The head of the 1 ← 0 band of ²⁰⁶Pb¹²C

For the ³Σ⁻ state of ²⁰⁶Pb¹²C, with electron spin ignored, let ρ = r/(2.196 Å) > 0 be the scaled bond length and z = 1 − 1/ρ. At rotational quantum number J, in cm⁻¹,

H_J = 0.3083(−d²/dρ² + J(J + 1)/ρ²) + V, V = 258600z² − 233000z³ − 254000z⁴ − 374000z⁵ + 6700000z⁶.

The constant B = 0.3083 belongs to the reduced mass 11.339 u. V was fitted to B3LYP/def2-TZVPP energies from 1.94 to 2.60 Å (rms error 2 cm⁻¹ about its unrounded minimum) and made to keep a single well outside that range; the rounded numbers define H_J.

Its eigenvalues are E(v, J), v = 0, 1, …. The R branch has lines R(J) = E(1, J + 1) − E(0, J). Find a J at which they stop rising and turn back, and prove it. All claims are about this model, not about experiment.

Bounds, including derived ones, are rounded outwards (lower ones down, upper ones up). Widths come from the rounded bounds, not all of which are printed.

An uncertified grid solution has rotational constants B₀ = 0.307336 and B₁ = 0.305402. With m = J + 1 the lines are then near 559.42 + 0.612738m − 0.001934m², highest at J ≈ 157.4. The centrifugal term −4Dm³, with D = 0.3083²/258600 = 3.68×10⁻⁷, moves this to 136.0, and the grid's own lines peak at J = 134. A proof needs opposite signs for

R(134) − R(133) = E(1, 135) − E(1, 134) − E(0, 134) + E(0, 133),
R(135) − R(134) = E(1, 136) − E(1, 135) − E(0, 135) + E(0, 134).

Upper bounds alone decide neither. Sharp lower bounds up to v = 1 need a rough one on v = 2. Sturm's theorem gives V ≥ 197900(z + 0.004)² − 15 on z < 1. This Kratzer potential has the exact levels 197900·1.004²·(1 − g/n²) − 15, with g = 197900/0.3083 = 641907.233 and n = v + ½ + √(g + (J + ½)²). Hence E(2, 133) ≥ 6563.3 (n = 814.737332), E(2, 134) ≥ 6641.4 (n = 814.902291), E(2, 135) ≥ 6720 (n = 815.068448) and E(2, 136) ≥ 6799.1 (n = 815.235802).

At J = 135, the 2 functions ρ^(893.1 + k) exp(−870ρ), k = 0, 1, have Ritz values θ = 5800.497, 6324.134, rounded up. The residuals (H − θᵢ)φᵢ of the Ritz vectors have the Gram matrix

G ≈ [60.27, −15.85; −15.85, 232.1].

The distances to 6720 are d = 919.5, 395.9. Lehmann's lower bounds are the eigenvalues of the matrix form of Temple's formula,

θᵢδᵢⱼ − Gᵢⱼ/√(dᵢdⱼ) ≈ [5800.431, 0.026; 0.026, 6323.547],

namely E(0, 135) ≥ 5800.431 and E(1, 135) ≥ 6323.546.

The table's first two rows take their upper bounds from ρ^893.1 to ρ^894.1, times exp(−870ρ), and each later row adds one power at either end. Widths of enclosures are relative to 2B = 0.6166, the spacing of lines near the band's origin. Bounds that are not printed are kept to 7 decimals. Lehmann's times leave out optimizing the Kratzer potential and the exponents.

lower bounds | width of E(0, 135) | width of E(1, 135) | R(134) − R(133) | R(135) − R(134) | time
Kratzer | 4840% | 12600% | [−108, 108] | [−108, 108] | 300 ms
Lehmann, 2 functions | 11% | 95% | [−0.7, 0.7] | [−0.7, 0.8] | 30 ms
Lehmann, 4 functions | 0.053% | 93% | [−0.6, 0.6] | [−0.6, 0.6] | 30 ms
Lehmann, 6 functions | 0.0037% | 0.057% | [0.00073, 0.00151] | [−0.00457, −0.00383] | 30 ms
Lehmann, 8 functions | 3.2×10⁻⁵% | 0.0020% | [0.001100, 0.001123] | [−0.004224, −0.004195] | 40 ms
Lehmann, 10 functions | 1.6×10⁻⁵% | 3.2×10⁻⁵% | [0.0011120, 0.0011125] | [−0.0042084, −0.0042078] | 50 ms

Both signs are first decided with 6 functions. The last row gives

J | E(0, J) | E(1, J + 1) | R(J)
133 | [5642.2648034, 5642.2648035] | [6245.1537343, 6245.1537344] | [602.8889308, 602.8889310]
134 | [5721.0942661, 5721.0942662] | [6323.9843092, 6323.9843094] | [602.8900430, 602.8900433]
135 | [5800.4586731, 5800.4586732] | [6403.3445081, 6403.3445083] | [602.8858349, 602.8858352]

So the R branch of ²⁰⁶Pb¹²C turns back at J = 134, about 43.5 cm⁻¹ above the band's origin. The rigid estimate 157.4 is 23 lines too late, and the corrected one, 136.0, is 2 lines too late.

Gaps and ratios use the printed bounds unless stated. Intermediate decimals and uncertified values are each rounded from full precision.